Raising a lower bound for paired electrons, a few operators at a time: the out-of-plane π electrons of ortho-benzyne with its C5–H9 bond stretched to 1.40 Å

ortho-benzyne (C₆H₄, SMILES C1=CC#CC=C1, with its heavy atoms numbered from the left), with its C5–H9 bond stretched from 1.08 to 1.40 Å. Bond lengths in Å: C1–C2, C5–C6 1.41; C2–C3, C4–C5 1.36; C3–C4 1.27; C1–C6 1.39. We keep 6 electrons in 6 localized RHF/6-31G orbitals, and freeze the other 34. Filled in the mean field: 1 = π(C3–C4–C5), 2 = π(C1–C2–C3), 3 = π(C1–C6–C5). Empty: 4 = π*(C4–C5–C6), 5 = π*(C2–C1–C6), 6 = π*(C2–C3–C4).

We keep only the states in which every orbital is empty or holds a pair (seniority zero), so that each orbital is a pseudospin. Let b_p remove the pair from orbital p, and n_p = b_p†b_p. Operators on different orbitals commute, b_p b_p = 0 and b_p b_p† = 1 − n_p. Then H = Σ ε_p n_p + Σ_(p<q) [V_pq n_p n_q + K_pq (b_p†b_q + b_q†b_p)], where ε is the energy of a pair, V the repulsion of two pairs and K the exchange integral. It is defined by these rounded values, in millihartree, and any others are zero.
ε1 = −3229, ε2 = −3171, ε3 = −3161, ε4 = −2455, ε5 = −2454, ε6 = −2387
V12 = 985, V13 = 987, V14 = 1252, V15 = 916, V16 = 1331, V23 = 969, V24 = 900, V25 = 1265, V26 = 1242, V34 = 1251, V35 = 1241, V36 = 911, V45 = 1016, V46 = 1050, V56 = 1031
K12 = 30, K13 = 30, K14 = 67, K15 = 23, K16 = 76, K23 = 30, K24 = 30, K25 = 71, K26 = 62, K34 = 70, K35 = 68, K36 = 22, K45 = 37, K46 = 36, K56 = 34

E₀ is the lowest energy of this H for 3 pairs. Leaving out states can only raise the energy, so a lower bound for this H is not one for the whole active space. ⟨H⟩ is linear in the moments, the expectation values of normal-ordered products. As H is real, we can take the state to be real, so that a product and its adjoint have the same moment. Minimizing ⟨H⟩ over all values of the moments that meet a chosen set of necessary conditions is a semidefinite program, and gives a lower bound (the moment or sum-of-squares hierarchy, or bootstrap).

The conditions that we impose are:
- Products of occupations have the moments of some probability distribution over determinants with 3 pairs. Any other moment has the box bounds ±0.5.
- The square O†O has ⟨O†O⟩ ≥ 0 for every real combination O of the operators in a chosen basis, so that their moment matrix ⟨A†B⟩ is positive semidefinite. The basis can hold products of b, b† and n on up to two orbitals. The matrix has a block for each change in the number of pairs: b (with nb), b† (with nb†), b†b (with 1, n and nn), bb and b†b†. A moment enters the program when it first appears in H or in a condition, so a larger basis can bring new unknowns. So we test a candidate on the known part of its matrix, leaving out the operators whose products with it are new moments.

This H is small enough to diagonalize, so we do that first. To make a trial state, we take the main kets of the exact lowest state, and optimize and round their amplitudes. This trial state, which we don't normalize, gives an upper bound. Its kets list the orbitals that hold a pair.
ψ = 500|1 2 3⟩ − 36|1 3 5⟩ − 35|1 2 4⟩ − 35|2 3 6⟩ − 33|1 2 5⟩ − 32|2 3 4⟩ − 26|1 3 6⟩ − 9|1 3 4⟩ − 6|2 3 5⟩ − 5|1 2 6⟩ + 4|1 4 5⟩ + 3|2 4 5⟩ + 3|2 4 6⟩ + 3|3 4 6⟩ + 3|1 5 6⟩ + 3|3 5 6⟩
Its energy is U ≈ −6648.239, and its correlation energy, counted from its first ket, is 28. The orbitals hold 1.98, 1.98, 1.98, 0.02, 0.02 and 0.02 electrons. By the gap we mean U minus the lower bound, and by a gain or loss a rise or fall of the lower bound. We also use E₀ to judge our progress and decide when to stop.

We start with these operators in the basis:
Block b†: b1†, b2†, b3†, b4†, b5†, b6†
The bound is then −6734.3.

At each step we look for single operators or small groups that would rule out the current minimizer, and shortlist them, mainly by cheap estimates that use ψ. We try each candidate by solving again, and keep the one that raises the bound most per operator. Those that we show or work through are picked afterwards: the winner, and a sample that favours large gains and violations. Choices are made before rounding, and ties or very near ties are broken arbitrarily. Gains, losses and computed bounds follow from the rounded gaps, so a very small gain or loss shows as zero. Moments, matrix entries, weights and other diagnostics are each rounded from unrounded values, so they can disagree in the last digits, or show as zero when small. Numbers are computed in floating point unless they are called proved. Proved bounds are rounded outwards, and the windows between them come from the printed numbers, as do percentages. By the minimizer we mean the optimal moments, taken near their analytic centre if they aren't unique.

In tables, O combines the new operators, and perhaps some already in the basis, so that its square has a negative average at the minimizer.

Steps 1 and 2, showing only what we keep:
step | gap | add | O | ⟨O†O⟩ | in ψ | gain
1 | 86.1 | b4, b5, b6 | b4 + b5 + b6 | −3.0 | 0.06 | 77.9
2 | 8.16 | n3b2† | n3b2† − 0.6 b3† | −0.0085 | 0.0037 | 1.48

The dual solution is a certificate: it writes ⟨H⟩ as the bound plus nonnegative terms, such as weighted squares. A term's slack is its value in ψ, so the slacks add up to the gap and show where the bound, or ψ, falls short. In a tight certificate, an operator's square can therefore have a large weight only if the operator nearly annihilates ψ. A certificate's split into squares isn't unique, so squares that we quote in different places can come from different splits. If a square averages to −v at the minimizer, forcing it up to zero should raise the bound by about kv²/2, where k is its stiffness. A new operator often gains more than that, since it allows other squares too. One extra solve gives the stiffness of every square: 1/k = gᵀ(∇²Φ)⁻¹g, where g is the gradient of that average with respect to the independent moments, and Φ = −μ Σ log det is the interior-point solver's barrier, summed over the blocks and scalar inequalities, at the central path's point with μ = gap/200.

Step 3. The gap is 6.68. We try 26 candidates, and show 7.
Slack in each block or other part of the certificate, leaving out any that rounds to zero: determinants 2.3, b 1.7, b† 2.7.
Terms with most slack, taking at most one from each block: the square of b2† + 0.69 b1† + 0.6 b3† − 0.43 n3b2† + … with weight 357 has 1.8; the square of b4 + 0.94 b5 + 0.91 b6 with weight 30 has 1.7.
(a) The minimizer has ⟨b5†b6⟩ = −0.006 (0.005 in ψ; coefficient 68 in ⟨H⟩, counting every term with this moment), ⟨b2†b6⟩ = −0.083 (−0.051 in ψ; coefficient 124 in ⟨H⟩), ⟨n1⟩ = 0.99, ⟨n2⟩ = 0.99, ⟨n5⟩ = 0.018, ⟨n6⟩ = 0.009, ⟨b1†b2⟩ = 0.01, ⟨b1†b5⟩ = −0.02, ⟨b1†b6⟩ = −0.083 and ⟨b2†b5⟩ = −0.08. For O = b6 + 0.6 b5 + 0.1 b1 + 0.1 b2,
⟨O†O⟩ = ⟨n6⟩ + 0.36⟨n5⟩ + 0.01⟨n1⟩ + 0.01⟨n2⟩ + 1.2⟨b5†b6⟩ + 0.2⟨b1†b6⟩ + 0.2⟨b2†b6⟩ + 0.12⟨b1†b5⟩ + 0.12⟨b2†b5⟩ + 0.02⟨b1†b2⟩ = 0.0353 (diagonal) − 0.0522 (cross terms) = −0.0169, against 0.0031 in ψ.
Adding b1 and b2 would give the enlarged matrix the lowest eigenvalue −0.022, whose eigenvector's square has stiffness 19000, which suggests a gain of 4.6. They gain 1.90, and separately they gain 0.81 and 0.82.
(b) The minimizer has ⟨b1†b2⟩ = 0.0101 (0.006 in ψ; coefficient 60 in ⟨H⟩), ⟨n2⟩ = 0.9856 (0.992 in ψ) and ⟨n1n2⟩ = 0.9821. For O = n2b1† − 0.6 b2†,
⟨O†O⟩ = [⟨n2⟩ − ⟨n1n2⟩] + 0.36[1 − ⟨n2⟩] − 1.2⟨b1†b2⟩ = 0.0035 + 0.0052 − 0.0121 = −0.0034, against 0.0052 in ψ.
Adding n2b1† would bring in 4 new moments, and give eigenvalue −0.0037 and stiffness 16000, so we expect 0.11. It gains 0.15.
Gains from other candidates: b3†b2 and b3†b6 → 0.77; b1 → 0.81; b1, b2 and b3 → 2.58; n3b6† → 0.77; b2†b3† and b3†b6† → 0.77.
We keep b1 and b2. To see why b6 and b2 go together, note that b6|1 3 6⟩ = b2|1 2 3⟩. These kets have amplitudes −26 and 500 in ψ, so they cancel in b6 + 0.052 b2. Its square averages to 0.0050 in ψ, against 0.0076 for b6 alone. The new certificate has b2 in the square of b6 + 0.47 b4 + 0.45 b5 + 0.12 b2 + …, with weight 90, and its cross terms with b2 supply 21 of the coefficient 124 of ⟨b2†b6⟩ in ⟨H⟩.

Step 4. The gap is 4.78. We try 24 candidates, and show 10.
Slack by part: determinants 1.84, b 0.73, b† 2.21.
Terms with most slack: the square of b2† − 0.98 n3b2† + 0.58 b3† + 0.41 b1† + … with weight 188 has 1.6; the square of b6 + 0.8 b4 + 0.77 b5 + 0.15 b1 + … with weight 46 has 0.7.
(a) The minimizer has ⟨b4†b5⟩ = −0.0034 (0.007 in ψ; coefficient 74 in ⟨H⟩), ⟨n1⟩ = 0.99, ⟨n3⟩ = 0.99, ⟨n4⟩ = 0.0112, ⟨n5⟩ = 0.013, ⟨b1†b3⟩ = 0.01, ⟨b1†b4⟩ = −0.075, ⟨b1†b5⟩ = −0.018, ⟨b3†b4⟩ = −0.083 and ⟨b3†b5⟩ = −0.064. For O = b4 + 0.6 b5 + 0.1 b1 + 0.1 b3,
⟨O†O⟩ = ⟨n4⟩ + 0.36⟨n5⟩ + 0.01⟨n1⟩ + 0.01⟨n3⟩ + 1.2⟨b4†b5⟩ + 0.2⟨b1†b4⟩ + 0.2⟨b3†b4⟩ + 0.12⟨b1†b5⟩ + 0.12⟨b3†b5⟩ + 0.02⟨b1†b3⟩ = 0.0357 (diagonal) − 0.0453 (cross terms) = −0.0096, against 0.0047 in ψ.
Adding b3 would give eigenvalue −0.011 and stiffness 38000, so we expect 2.3. It gains 0.68.
(b) The minimizer has ⟨n3b2†b6⟩ = −0.004 (−0.05 in ψ; coefficient 0 in ⟨H⟩), ⟨b2†b6⟩ = −0.077 (−0.051 in ψ; coefficient 124 in ⟨H⟩), ⟨n2⟩ = 0.99, ⟨n6⟩ = 0.01 and ⟨n2n3⟩ = 0.985. For O = b6 + 0.8 b2 − 0.8 n3b2,
⟨O†O⟩ = ⟨n6⟩ + 0.64⟨n2⟩ + 0.64⟨n2n3⟩ + 1.6⟨b2†b6⟩ − 1.6⟨n3b2†b6⟩ − 1.28⟨n2n3⟩ = 0.010 + 0.634 + 0.630 − 0.123 + 0.006 − 1.261 = −0.104, against 0.013 in ψ.
Adding n3b2 would give eigenvalue −0.061 and stiffness 2300, so we expect 4.3. It gains 1.40.
Gains from other candidates: b3†b2 and b3†b4 → 0.43; b3†b2 and b3†b6 → 0.81; n3b4 → 0.10; n6b5 → 0.07; n1b2† and n2b1† → 0.53; n3b6† → 0.81; b2†b3† and b3†b4† → 0.58; b2†b3† and b3†b6† → 0.81.
We keep n3b2. Note that n3b2|1 2 3⟩ = b2|1 2 3⟩. So this ket of ψ is annihilated by n3b2 − b2. Its square averages to 0.009 in ψ, against 1.0 for n3b2 alone. The new certificate has n3b2 in the square of b6 + 0.97 b2 − 0.89 n3b2 − 0.57 b4 + …, with weight 7.8.

Step 5. The gap is 3.38. We try 23 candidates, and show 9.
Terms with most slack: the square of b6 + 0.94 b4 + 0.87 b5 + 0.16 b1 + … with weight 38 has 0.7; 126⟨n2n3n6⟩ has 0.6; the square of b3† + 0.86 b1† + 0.54 b2† + 0.15 b4† + … with weight 448 has 0.6.
The off-diagonal moments that lower the minimizer's energy most, relative to ψ, are ⟨b1†b6⟩ = −0.078 (−0.069 in ψ; coefficient 152 in ⟨H⟩), ⟨b1†b4⟩ = −0.073 (−0.063 in ψ; coefficient 134 in ⟨H⟩), ⟨b3†b4⟩ = −0.077 (−0.069 in ψ; coefficient 140 in ⟨H⟩) and ⟨b3†b5⟩ = −0.073 (−0.065 in ψ; coefficient 136 in ⟨H⟩).
The minimizer has ⟨b4†b5⟩ = −0.0030 (0.007 in ψ; coefficient 74 in ⟨H⟩), ⟨n2⟩ = 0.99, ⟨n3⟩ = 0.99, ⟨n4⟩ = 0.012, ⟨n5⟩ = 0.0115, ⟨b2†b3⟩ = 0.01, ⟨b2†b4⟩ = −0.022, ⟨b2†b5⟩ = −0.073, ⟨b3†b4⟩ = −0.077 and ⟨b3†b5⟩ = −0.073. For O = b5 + 0.8 b4 + 0.1 b2 + 0.1 b3,
⟨O†O⟩ = ⟨n5⟩ + 0.64⟨n4⟩ + 0.01⟨n2⟩ + 0.01⟨n3⟩ + 1.6⟨b4†b5⟩ + 0.2⟨b2†b5⟩ + 0.2⟨b3†b5⟩ + 0.16⟨b2†b4⟩ + 0.16⟨b3†b4⟩ + 0.02⟨b2†b3⟩ = 0.0390 (diagonal) − 0.0496 (cross terms) = −0.0106, against 0.0047 in ψ.
Adding b3 would give eigenvalue −0.011 and stiffness 37000, so we expect 2.2. It gains 0.94.
Other candidates:
add | lowest eigenvector of the enlarged matrix | eigenvalue −v | eigenvector's square in ψ | k | kv²/2 | gain
n1b2, n2b1, n3b1 | 0.6 n2b1 − 0.5 n1b2 − 0.4 b1 + 0.3 b2 + … | −0.0040 | 0.0024 | 60000 | 0.48 | 0.51
n1b4 | 0.7 b4 − 0.7 n1b4 + 0.06 b1 | −0.0011 | 0.00014 | 33000 | 0.02 | 0.03
n4b2 | 0.6 n3b2 − 0.6 b2 + 0.5 n4b2 + 0.3 b4 | −0.0017 | 0.0037 | 100000 | 0.14 | 0.11
n5b6 | 0.7 b6 − 0.6 n5b6 − 0.3 b5 | −0.0014 | 0.0024 | 34000 | 0.03 | 0.04
n1b2†, n2b1† | 0.6 n1b2† − 0.6 n2b1† − 0.3 b1† + 0.3 n3b2† + … | −0.010 | 0.0065 | 3600 | 0.18 | 0.10
n4b2† | 0.7 n4b2† + 0.5 n3b2† − 0.4 b2† + … | −0.00039 | 0.00010 | 170000 | 0.01 | 0.04
n3b4† | 0.6 b2† − 0.5 b4† + 0.5 n3b4† − 0.3 n3b2† + … | −0.0044 | 0.0018 | 38000 | 0.37 | 0.14
b2†b3†, b3†b4† | 0.7 b3†b4† − 0.7 b2†b3† | −0.0077 | 0.0028 | 14000 | 0.42 | 0.14
We keep b3. Note that b4|1 2 4⟩ = b3|1 2 3⟩. These kets have amplitudes −35 and 500 in ψ, so they cancel in b4 + 0.07 b3. Its square averages to 0.0044 in ψ, against 0.0092 for b4 alone. The new certificate has b3 in the square of b4 + 0.89 b5 + 0.43 b6 + 0.14 b3 + …, with weight 132, and its cross terms with b3 supply 37 of the coefficient 140 of ⟨b3†b4⟩ in ⟨H⟩.

Step 6. The gap is 2.441. We try 18 candidates, and show 9.
(a) The minimizer has ⟨n1n2⟩ = 0.9884 (0.983 in ψ), ⟨b1†b2⟩ = 0.0075 (0.0056 in ψ; coefficient 60 in ⟨H⟩) and ⟨n1⟩ = 0.9884. For O = n1b2† − 0.5 b1†,
⟨O†O⟩ = [⟨n1⟩ − ⟨n1n2⟩] + 0.25[1 − ⟨n1⟩] − ⟨b1†b2⟩ = 0.0000 + 0.0029 − 0.0075 = −0.0046, against 0.0048 in ψ.
Adding n1b2† would bring in 4 new moments, and give eigenvalue −0.0049 and stiffness 9800, so we expect 0.12. It gains 0.076.
(b) The minimizer has ⟨n3n5⟩ = 0.0084 (0.0052 in ψ), ⟨n3⟩ = 0.99, ⟨n5⟩ = 0.0106 and ⟨b3†b5⟩ = −0.071. For O = b5 − 0.8 n3b5 + 0.07 b3,
⟨O†O⟩ = ⟨n5⟩ + 0.64⟨n3n5⟩ + 0.0049⟨n3⟩ − 1.6⟨n3n5⟩ + 0.14⟨b3†b5⟩ = 0.0106 + 0.0054 + 0.0049 − 0.0134 − 0.0099 = −0.0024, against 0.00033 in ψ.
Adding n3b5 would bring in the new moments ⟨n3b1†b5⟩, ⟨n3b4†b5⟩ and ⟨n3b5†b6⟩, and give eigenvalue −0.0018 and stiffness 93000, so we expect 0.15. It gains 0.122.
(c) The minimizer has ⟨n1n2⟩ = 0.988 (0.983 in ψ) and ⟨n1n2n3⟩ = 0.981 (0.974 in ψ). For A = n1b2†, B = n2b1† and C = n3b1†,
⟨A†A⟩ = ⟨n1⟩ − ⟨n1n2⟩ = 0
⟨A†B⟩ = ⟨b1†b2⟩ = 0.008, ⟨B†B⟩ = ⟨n2⟩ − ⟨n1n2⟩ = 0.002
⟨A†C⟩ = ⟨n3b1†b2⟩ = 0.007, ⟨B†C⟩ = ⟨n2n3⟩ − ⟨n1n2n3⟩ = 0, ⟨C†C⟩ = ⟨n3⟩ − ⟨n1n3⟩ = 0.01
So O = A − 0.7B − 0.4C has ⟨O†O⟩ = −0.014, against 0.0067 in ψ.
Adding n1b2†, n2b1† and n3b1† would bring in 11 new moments, and give eigenvalue −0.012 and stiffness 6000, so we expect 0.43. They gain 0.772, and separately they gain 0.076, 0.055 and 0.000.
Gains from other candidates: b2†b1, n2 and n1n2 → 0.100; b2†b1, n1n3 and n2n3 → 0.117; n1b2† and n2b1† → 0.100; n2b1† → 0.055; n4b1† → 0.025; n5b3† → 0.121.
We keep n1b2†, n2b1† and n3b1†. The new certificate has n2b1† in the square of n3b1† − 0.78 n1b2† + 0.76 n2b1† − 0.71 b1† + …, with weight 88.

Step 7. The gap is 1.669. We try 30 candidates, and show 10.
Slack by part: determinants 0.57, b 0.13, b† 0.97.
(a) The minimizer has ⟨n3n5⟩ = 0.0088 (0.005 in ψ), ⟨n3⟩ = 0.99, ⟨n5⟩ = 0.0107 and ⟨b3†b5⟩ = −0.070. For O = b5 − 0.8 n3b5 + 0.07 b3,
⟨O†O⟩ = ⟨n5⟩ + 0.64⟨n3n5⟩ + 0.0049⟨n3⟩ − 1.6⟨n3n5⟩ + 0.14⟨b3†b5⟩ = 0.0107 + 0.0056 + 0.0049 − 0.0141 − 0.0098 = −0.0027, against 0.00033 in ψ.
Adding n3b5 would bring in the new moments ⟨n3b4†b5⟩ and ⟨n3b5†b6⟩, and give eigenvalue −0.0025 and stiffness 170000, so we expect 0.53. It gains 0.493.
(b) The minimizer has ⟨n3b1†b6⟩ = −0.023 (−0.07 in ψ; coefficient 0 in ⟨H⟩), ⟨n1⟩ = 0.99, ⟨n6⟩ = 0.009, ⟨n1n3⟩ = 0.985 and ⟨b1†b6⟩ = −0.074. For O = b6 + 0.8 b1 − 0.7 n3b1,
⟨O†O⟩ = ⟨n6⟩ + 0.64⟨n1⟩ + 0.49⟨n1n3⟩ + 1.6⟨b1†b6⟩ − 1.4⟨n3b1†b6⟩ − 1.12⟨n1n3⟩ = 0.009 + 0.634 + 0.483 − 0.118 + 0.032 − 1.103 = −0.063, against 0.0090 in ψ.
Adding n3b1 would give eigenvalue −0.050 and stiffness 700, so we expect 0.88. It gains 0.322.
Gains from other candidates: b3†b1 and b3†b5 → 0.254; b3†b1 and b3†b6 → 0.305; n2b4 → 0.014; n4b2† → 0.117; n3b5† → 0.297; n5b3† → 0.307; n3b6† → 0.301; b1†b3† and b3†b5† → 0.266.
We keep n3b5. Note that n3b5|1 3 5⟩ = n3b2|1 2 3⟩. These kets have amplitudes −36 and 500 in ψ, so they cancel in n3b5 + 0.072 n3b2. Its square averages to 0.00016 in ψ, against 0.0052 for n3b5 alone. The new certificate has n3b5 in the square of n3b5 − 0.52 b5 + 0.07 n3b2 − 0.04 b2 + …, with weight 1269.

Step 8. The gap is 1.176. We try 29 candidates, and show 11.
(a) The minimizer has ⟨n1b2†b5⟩ = −0.033 (−0.07 in ψ; coefficient 0 in ⟨H⟩), ⟨n2⟩ = 0.99, ⟨n5⟩ = 0.011, ⟨n1n2⟩ = 0.984 and ⟨b2†b5⟩ = −0.077. For O = b5 + 0.8 b2 − 0.7 n1b2,
⟨O†O⟩ = ⟨n5⟩ + 0.64⟨n2⟩ + 0.49⟨n1n2⟩ + 1.6⟨b2†b5⟩ − 1.4⟨n1b2†b5⟩ − 1.12⟨n1n2⟩ = 0.011 + 0.634 + 0.482 − 0.123 + 0.046 − 1.102 = −0.052, against 0.010 in ψ.
Adding n1b2 would bring in the new moment ⟨n1n3b2†b5⟩, and give eigenvalue −0.034 and stiffness 1700, so we expect 1.0. It gains 0.568.
(b) The minimizer has ⟨n1n5⟩ = 0.010. For O = b1†b5 + 0.9 b1†b2,
⟨O†O⟩ = [⟨n5⟩ − ⟨n1n5⟩] + 0.81[⟨n2⟩ − ⟨n1n2⟩] + 1.8[⟨b2†b5⟩ − ⟨n1b2†b5⟩] = 0.001 + 0.005 − 0.079 = −0.073, against 0.0067 in ψ.
Adding b1†b2 and b1†b5 would give eigenvalue −0.040 and stiffness 84, so we expect 0.067. They gain 0.411.
(c) The minimizer has ⟨n1b2†b4⟩ = −0.0335 (−0.018 in ψ; coefficient 0 in ⟨H⟩), ⟨n1⟩ = 0.9902, ⟨n2⟩ = 0.991, ⟨n4⟩ = 0.010, ⟨n1n4⟩ = 0.0053 and ⟨b2†b4⟩ = −0.0199. For O = b2† − b4† + n1b4†,
⟨O†O⟩ = [1 − ⟨n2⟩] + [1 − ⟨n4⟩] + [⟨n1⟩ − ⟨n1n4⟩] − 2⟨b2†b4⟩ + 2⟨n1b2†b4⟩ − 2[⟨n1⟩ − ⟨n1n4⟩] = 0.0090 + 0.9900 + 0.9849 + 0.0398 − 0.0670 − 1.9698 = −0.0131, against 0.014 in ψ.
Adding n1b4† would bring in 4 new moments, and give eigenvalue −0.0059 and stiffness 47, so we expect 0.001. It gains 0.000.
Gains from other candidates: n2b1 → 0.562; n1b5† → 0.409; n2b4† → 0.014; n2b6† → 0.000; n6b2† → 0.092; n3b6† → 0.015; n4b6† and n6b4† → 0.044; b1†b2† and b1†b5† → 0.409.
We keep n1b2. The new certificate has n1b2 in the square of b4 − 0.79 b5 + 0.62 b6 + 0.17 n1b2 + …, with weight 59.

Step 9. The gap is 0.608. We try 28 candidates, and show 7.
(a) The minimizer has ⟨n1n2n4⟩ = 0.0052 (0.0048 in ψ). For A = n4b2†, B = n1b2†, C = b2† and D = b4†,
⟨A†A⟩ = ⟨n4⟩ − ⟨n2n4⟩ = 0.00046
⟨A†B⟩ = ⟨n1n4⟩ − ⟨n1n2n4⟩ = 0.00019, ⟨B†B⟩ = ⟨n1⟩ − ⟨n1n2⟩ = 0.00828
⟨A†C⟩ = ⟨n4⟩ − ⟨n2n4⟩ = 0.00046, ⟨B†C⟩ = ⟨n1⟩ − ⟨n1n2⟩ = 0.00828, ⟨C†C⟩ = 1 − ⟨n2⟩ = 0.00854
⟨A†D⟩ = ⟨b2†b4⟩ = −0.0223, ⟨B†D⟩ = ⟨n1b2†b4⟩ = −0.0221, ⟨C†D⟩ = ⟨b2†b4⟩ = −0.0223, ⟨D†D⟩ = 1 − ⟨n4⟩ = 0.99
So O = A + 0.5B − 0.43C + 0.02D has ⟨O†O⟩ = −0.00021, against 0.00010 in ψ.
Adding n4b2† would bring in 5 new moments, and give eigenvalue −0.00018 and stiffness 1300000, so we expect 0.021. It gains 0.083.
(b) The minimizer has ⟨n3b1†b5⟩ = −0.018 (−0.012 in ψ; coefficient 0 in ⟨H⟩) and ⟨n3b1†b4⟩ = −0.0608 (−0.0626 in ψ; coefficient 0 in ⟨H⟩). For A = b1†b3†, B = b3†b4† and C = b3†b5†,
⟨A†A⟩ = 1 − ⟨n1⟩ − ⟨n3⟩ + ⟨n1n3⟩ = 0.001
⟨A†B⟩ = ⟨b1†b4⟩ − ⟨n3b1†b4⟩ = −0.0037, ⟨B†B⟩ = 1 − ⟨n3⟩ − ⟨n4⟩ + ⟨n3n4⟩ = 0.003
⟨A†C⟩ = ⟨b1†b5⟩ − ⟨n3b1†b5⟩ = 0.0025, ⟨B†C⟩ = ⟨b4†b5⟩ − ⟨n3b4†b5⟩ = 0.0046, ⟨C†C⟩ = 1 − ⟨n3⟩ − ⟨n5⟩ + ⟨n3n5⟩ = 0.005
So O = A + 0.9B − 0.7C has ⟨O†O⟩ = −0.010, against 0.0001 in ψ.
Adding b1†b3†, b3†b4† and b3†b5† would give eigenvalue −0.0042 and stiffness 2000, so we expect 0.018. They gain 0.033.
Gains from other candidates: n1b6 → 0.007; n3b1 → 0.039; n3b4 → 0.046; n3b6 → 0.033; n3b6† → 0.026.
We keep n4b2†.

Step 10. The gap is 0.525. We try 27 candidates, and show 10.
(a) The minimizer has ⟨n3n5⟩ = 0.005618 (0.0052 in ψ), ⟨n2b1†b5⟩ = −0.0188 (−0.012 in ψ; coefficient 0 in ⟨H⟩), ⟨n1⟩ = 0.99, ⟨n5⟩ = 0.01022, ⟨n2n5⟩ = 0.004402, ⟨b1†b5⟩ = −0.0149, ⟨n2n3n5⟩ = 0 and ⟨n3b1†b5⟩ = −0.0179. For O = n2b5 + n3b5 − 0.9 b5 + 0.02 b1,
⟨O†O⟩ = ⟨n2n5⟩ + ⟨n3n5⟩ + 0.81⟨n5⟩ + 0.0004⟨n1⟩ + 2⟨n2n3n5⟩ − 1.8⟨n2n5⟩ + 0.04⟨n2b1†b5⟩ − 1.8⟨n3n5⟩ + 0.04⟨n3b1†b5⟩ − 0.036⟨b1†b5⟩ = 0.01869 (diagonal) − 0.01897 (cross terms) = −0.00028, against 0.00022 in ψ.
Adding n2b5 would bring in the new moments ⟨n2b3†b5⟩, ⟨n2b4†b5⟩ and ⟨n2b5†b6⟩, and give eigenvalue −0.00020 and stiffness 1900000, so we expect 0.038. It gains 0.084.
(b) The minimizer has ⟨n1n6⟩ = 0.00230 (0.0028 in ψ), ⟨n1n2⟩ = 0.98 and ⟨n1b2†b6⟩ = −0.0516. For O = b1b6 + 0.05 b1b2,
⟨O†O⟩ = ⟨n1n6⟩ + 0.0025⟨n1n2⟩ + 0.1⟨n1b2†b6⟩ = 0.00230 + 0.00245 − 0.00516 = −0.00041, against 0.00012 in ψ.
Adding b1b2 and b1b6 would give eigenvalue −0.00041 and stiffness 360000, so we expect 0.030. They gain 0.046.
(c) The minimizer has ⟨n1n6⟩ = 0.0023 (0.0028 in ψ). For A = n1n6 and B = b6†b2,
⟨A†A⟩ = ⟨n1n6⟩ = 0.00230
⟨A†B⟩ = ⟨n1b2†b6⟩ = −0.0516, ⟨B†B⟩ = ⟨n2⟩ − ⟨n2n6⟩ = 0.99
So O = A + 0.05B has ⟨O†O⟩ = −0.00039, against 0.00013 in ψ.
Adding b6†b2 and n1n6 would give eigenvalue −0.00040 and stiffness 360000, so we expect 0.029. They gain 0.043.
Gains from other candidates: n1b4 → 0.008; n2b1 → 0.046; n2b6 → 0.015; n3b1 → 0.048; n6b2† → 0.058; n3b4† → 0.044; n3b6† → 0.035.
We keep n2b5.

Step 11. The gap is 0.441. We try 30 candidates, and show 7.
Terms with most slack: the square of b1† + 0.7 n3b2† + 0.27 b2† + 0.12 b6† + … with weight 353 has 0.09; the square of n3b5 − 0.66 b5 + 0.47 b4 − 0.18 b6 + … with weight 588 has 0.08; 419⟨n1n2n6⟩ has 0.041.
add | eigenvector | −v | in ψ | k | kv²/2 | gain
b4†b1, b4†b2, n3n4 | n3n4 + 0.06 b4†b1 + 0.017 b4†b2 | −0.00093 | 0.000050 | 80000 | 0.035 | 0.028
n3b1 | 0.7 b6 + 0.5 b1 − 0.4 n3b1 − 0.3 b5 + … | −0.0050 | 0.0019 | 1100 | 0.014 | 0.032
n3b4 | 0.8 n3b4 + 0.5 b4 − 0.1 b5 + 0.09 b1 + … | −0.0017 | 0.00015 | 27000 | 0.039 | 0.051
n1b5† | 0.7 b2† − 0.6 n1b2† + 0.2 b5† − 0.2 n1b5† + … | −0.00013 | 0.00024 | 950000 | 0.008 | 0.006
n3b5† | 0.8 b1† + 0.4 n3b5† − 0.4 b5† + 0.2 b3† + … | −0.0019 | 0.00073 | 8400 | 0.015 | 0.042
n3b6† | 0.7 b1† + 0.4 b6† − 0.4 n3b6† − 0.3 b3† + … | −0.0032 | 0.0015 | 1900 | 0.010 | 0.024
b1b3, b2b3, b3b4 | b3b4 + 0.06 b1b3 + 0.017 b2b3 | −0.00094 | 0.000036 | 81000 | 0.036 | 0.029
We keep n3b4. Note that n3b4|2 3 4⟩ = b1|1 2 3⟩. These kets have amplitudes −32 and 500 in ψ, so they cancel in n3b4 + 0.064 b1. Its square averages to 0.00038 in ψ, against 0.0043 for n3b4 alone. The new certificate has n3b4 in the square of n3b5 − 0.81 b5 + 0.59 n3b4 + 0.04 b1 + …, with weight 251.

Step 12. The gap is 0.390. We try 30 candidates, and show 6.
Slack by part: determinants 0.032, b 0.153, b† 0.205.
add | eigenvector | −v | in ψ | k | kv²/2 | gain
b1†b2, b1†b5, n1n2 | b1†b5 + 0.2 b1†b2 + 0.011 n1n2 | −0.00030 | 0.00022 | 460000 | 0.021 | 0.019
n1b5 | 0.7 b5 − 0.6 n1b5 + 0.4 n3b5 + 0.2 b2 + … | −0.00019 | 0.00018 | 750000 | 0.014 | 0.019
n2b4 | 0.6 n3b4 + 0.5 b4 − 0.4 n2b4 + 0.3 n3b5 + … | −0.000093 | 0.00011 | 730000 | 0.003 | 0.005
n1b5†, n5b2† | 0.6 n1b2† − 0.6 n5b2† − 0.4 b2† − 0.2 b5† + … | −0.00020 | 0.00027 | 710000 | 0.014 | 0.012
n2b4† | 0.8 b1† + 0.3 b4† − 0.3 n2b4† − 0.3 n2b1† + … | −0.0011 | 0.00072 | 3900 | 0.002 | 0.005
n3b4† | 0.7 b1† + 0.4 b4† − 0.4 n3b4† + 0.3 n1b2† + … | −0.0010 | 0.00044 | 16000 | 0.008 | 0.073
We keep n3b4†.

Step 13. The gap is 0.317. We try 30 candidates, and show 10.
add | eigenvector | −v | in ψ | k | kv²/2 | gain
b1†b2, b1†b5, n2 | b1†b5 + 0.2 b1†b2 + 0.012 n2 | −0.00026 | 0.00020 | 470000 | 0.016 | 0.018
b1†b2, b1†b5, n1n2 | b1†b5 + 0.2 b1†b2 + 0.012 n1n2 | −0.00026 | 0.00020 | 470000 | 0.016 | 0.018
b2†b1, b2†b4 | 0.9 b2†b4 + 0.5 b2†b1 | −0.0031 | 0.0020 | 1800 | 0.009 | 0.010
n1b6 | 0.9 n1b6 + 0.4 b6 + 0.05 n1b2 + 0.03 b1 + … | −0.00015 | 0.00021 | 230000 | 0.003 | 0.004
n2b1 | 0.5 n3b4 + 0.5 b1 + 0.5 b4 − 0.4 n2b1 + … | −0.0050 | 0.0012 | 1200 | 0.015 | 0.038
n2b3† | 0.7 b3† − 0.4 n2b3† − 0.3 b1† − 0.3 n3b1† + … | −0.00028 | 0.000061 | 460000 | 0.018 | 0.017
n2b4† | 0.5 n3b1† − 0.4 n2b4† + 0.4 b1† − 0.3 n2b1† + … | −0.0038 | 0.0018 | 1700 | 0.012 | 0.015
n2b5† | 0.7 b3† − 0.3 n2b5† + 0.3 b5† − 0.3 n3b2† + … | −0.00066 | 0.00016 | 33000 | 0.007 | 0.032
n2b6† | 0.7 b1† − 0.6 n2b1† + 0.3 n2b6† − 0.3 b6† + … | −0.00050 | 0.00069 | 9800 | 0.001 | 0.005
b1†b2†, b2†b4† | 0.9 b1†b2† + 0.5 b2†b4† | −0.0034 | 0.0017 | 1800 | 0.010 | 0.012
We keep n2b1.

Steps 14 to 17, showing only what we keep:
step | gap | add | O | ⟨O†O⟩ | in ψ | gain
14 | 0.279 | n2b5† | b3† + 0.46 b5† − 0.4 n2b5† + 0.07 n3b4† | −0.00056 | 0.00053 | 0.026
15 | 0.253 | n3b5† | b2† − n1b2† − 0.7 b4† + 0.7 b5† + 0.7 n3b4† − 0.7 n3b5† | −0.00060 | 0.00021 | 0.009
16 | 0.244 | n5b1† | n5b1† + 0.19 b5† − 0.18 n2b5† | −0.00010 | 0.000059 | 0.024
17 | 0.220 | n3b1 | b6 + 0.18 b1 − 0.12 n3b1 − 0.1 b4 + 0.05 b2 | −0.00012 | 0.00030 | 0.020

With 22 operators added, the bound is −6648.439 and the gap is 0.200. We stop here, because little is left to gain in this way.

Gains from completing one block: b†b → 0.082; b → 0.082; b† → 0.081; bb → 0.012; b†b† → 0.000.
Putting every allowed operator into the basis would leave a gap of 0.118.

The sum-of-squares certificate for the conditions that we chose, rounded to rational numbers and verified in exact arithmetic, proves E₀ ≥ −6648.440. These are some of its main squares:
weight | operator | slack
852 | b3† + 0.35 b1† − 0.32 n3b1† + 0.21 n3b2† + … | 0.040
679 | n3b4 + 0.37 n3b5 − 0.21 b5 − 0.2 b4 + … | 0.021
516 | b6 + 0.09 b1 + 0.07 b5 + 0.06 b4 + … | 0.049
434 | b2† + 0.48 b1† − 0.32 n1b2† + 0.19 n3b1† + … | 0.040
279 | n5b1† + 0.3 n2b1† − 0.3 b1† + 0.21 b5† + … | 0.004
248 | n4b2† + 0.41 b1† + 0.34 n1b2† − 0.22 n2b1† + … | 0.007

With the trial state, we have proved −6648.440 ≤ E₀ ≤ −6648.239, a window of 0.201, or 0.72% of ψ's correlation energy. Our earlier diagonalization gave E₀ ≈ −6648.357, so the lower bound is off by 0.083 and the upper by 0.118.